Quantum Max Cut on a graph with 7 vertices and 12 edges

On 7 qubits, hᵢⱼ = (1 − SWAPᵢⱼ)/2 projects on a singlet. Bound the top eigenvalue λ of Σ hᵢⱼ over the 12 edges 1–2, 1–3, 2–3, 3–4, 3–5, 3–6, 3–7, 4–5, 4–6, 5–6, 5–7, 6–7.

Bounds are rounded outwards (lower ones down, upper ones up). Percentages come from the printed bounds, and the share of λ that the matching achieves is rounded down.

Any state's score bounds λ from below. A maximum cut, {1,2,4,6,7} | {3,5}, misses 1–2, 3–5, 4–6, 6–7, and scores 8/2 as a product state. Singlets on the matching 1–3, 4–6, 5–7 leave 1/4 on the other edges, and score 3 + 9/4 = 5.25.

From above, a star of d edges has Σh ≤ (d+1)/2, so the positive parts of 2⟨h⟩ − 1 form a fractional matching. Its dual, yᵢ + yⱼ ≥ 1 with y = 1/2 on every vertex, gives λ ≤ (12 + 3.5)/2 = 7.75.

Squares of Hermitian operators are nonnegative, and expand by h² = h and {hᵢⱼ, hᵢₖ} = (hᵢⱼ + hᵢₖ − hⱼₖ)/2. Images are under the 8 symmetries generated by (5 6), (4 7) and (1 2).
  (7 − 4(h₃₄ + h₃₅ + h₃₆ + h₃₇))² = 49 − 16(h₃₄ + h₃₅ + h₃₆ + h₃₇) − 8(h₄₅ + h₄₆ + h₄₇ + h₅₆ + h₅₇ + h₆₇), weight 3
  (7 − 4(h₃₄ + h₄₅ + h₄₆))² = 49 − 24(h₃₄ + h₄₅ + h₄₆) − 8(h₃₅ + h₃₆ + h₅₆), weight 3, 2 images
  (7 − 4(h₃₅ + h₄₅ + h₅₆ + h₅₇))² = 49 − 16(h₃₅ + h₄₅ + h₅₆ + h₅₇) − 8(h₃₄ + h₃₆ + h₃₇ + h₄₆ + h₄₇ + h₆₇), weight 3, 2 images
  (3 − 2(h₁₂ + h₁₃ + h₂₃))² = 9 − 6(h₁₂ + h₁₃ + h₂₃), weight 28
The weighted sum is ≥ 0, with constant 3×49 + 2×3×49 + 2×3×49 + 28×9 = 987. Dropping non-edges, each coefficient of −h should reach 168:
  1–2: 28×6 = 168
  1–3, 2–3: 28×6 = 168
  3–4, 3–7: 3×16 + 3×24 + 2×3×8 = 168
  3–5, 3–6: 2×3×16 + 3×3×8 = 168
  4–5, 4–6, 5–7, 6–7: 2×3×8 + 3×24 + 3×16 = 168
  5–6: 3×3×8 + 2×3×16 = 168
So λ ≤ 987/168 = 5.875.

Diagonalization certifies 5.49999 ≤ λ ≤ 5.50001. Measured from the lower end, the stars are 41% off and these squares 6.8%. At level k of a hierarchy, a semidefinite program finds the best sum of squares of degree-k polynomials in Paulis or swaps:
  Pauli level 1 (9 moments): λ ≤ 6.7501, 23% off
  swap level 1 (36 moments): λ ≤ 5.6966, 3.6% off
  Pauli level 2 (36 moments): λ ≤ 5.6884, 3.4% off
  swap level 2 (59 moments, 0.2 s): λ ≤ 5.50001, <0.001% off

Uncertified ⟨h⟩ at swap level 1 (in brackets, one of several top eigenstates, symmetrized), for one edge of each symmetry class: 0.89 (0.99) on 1–2, 0.31 (0.26) on 1–3, 0.52 (0.19) on 3–4, 0.36 (0.32) on 3–5, 0.52 (0.75) on 4–5, 0.36 (0.00) on 5–6. The relaxation puts 4.197 on the 10 pairs within {3…7}, where a total spin ≥ 1/2 allows (5 − 1)(5 + 3)/8 = 4. That constraint alone gives 5.50001, closing over 99% of the gap. Summed before rounding, the relaxation puts 4.197 on 3–4, 3–5, 3–6, 3–7, 4–5, 4–6, 5–6, 5–7, 6–7, whose top eigenvalue is ≈ 4.000. That constraint alone gives 5.50001, closing over 99% of the gap.

Total spin 7/2 scores 0. For each lower total spin S, the top eigenvalue, and its bound from swap level 1 with ⟨hS²⟩ = S(S+1)⟨h⟩ imposed:
  S = 5/2, irrep [6,1], dimension 7 − 1 = 6: 3.5; bound 3.501
  S = 3/2, irrep [5,2], dimension 21 − 7 = 14: 5; bound 5.013
  S = 1/2, irrep [4,3], dimension 35 − 21 = 14: 5.5; bound 5.661
Only S = 1/2 has a bound reaching λ.

By the printed squares alone, the matching achieves 5.25/5.875 ≥ 89.3% of λ.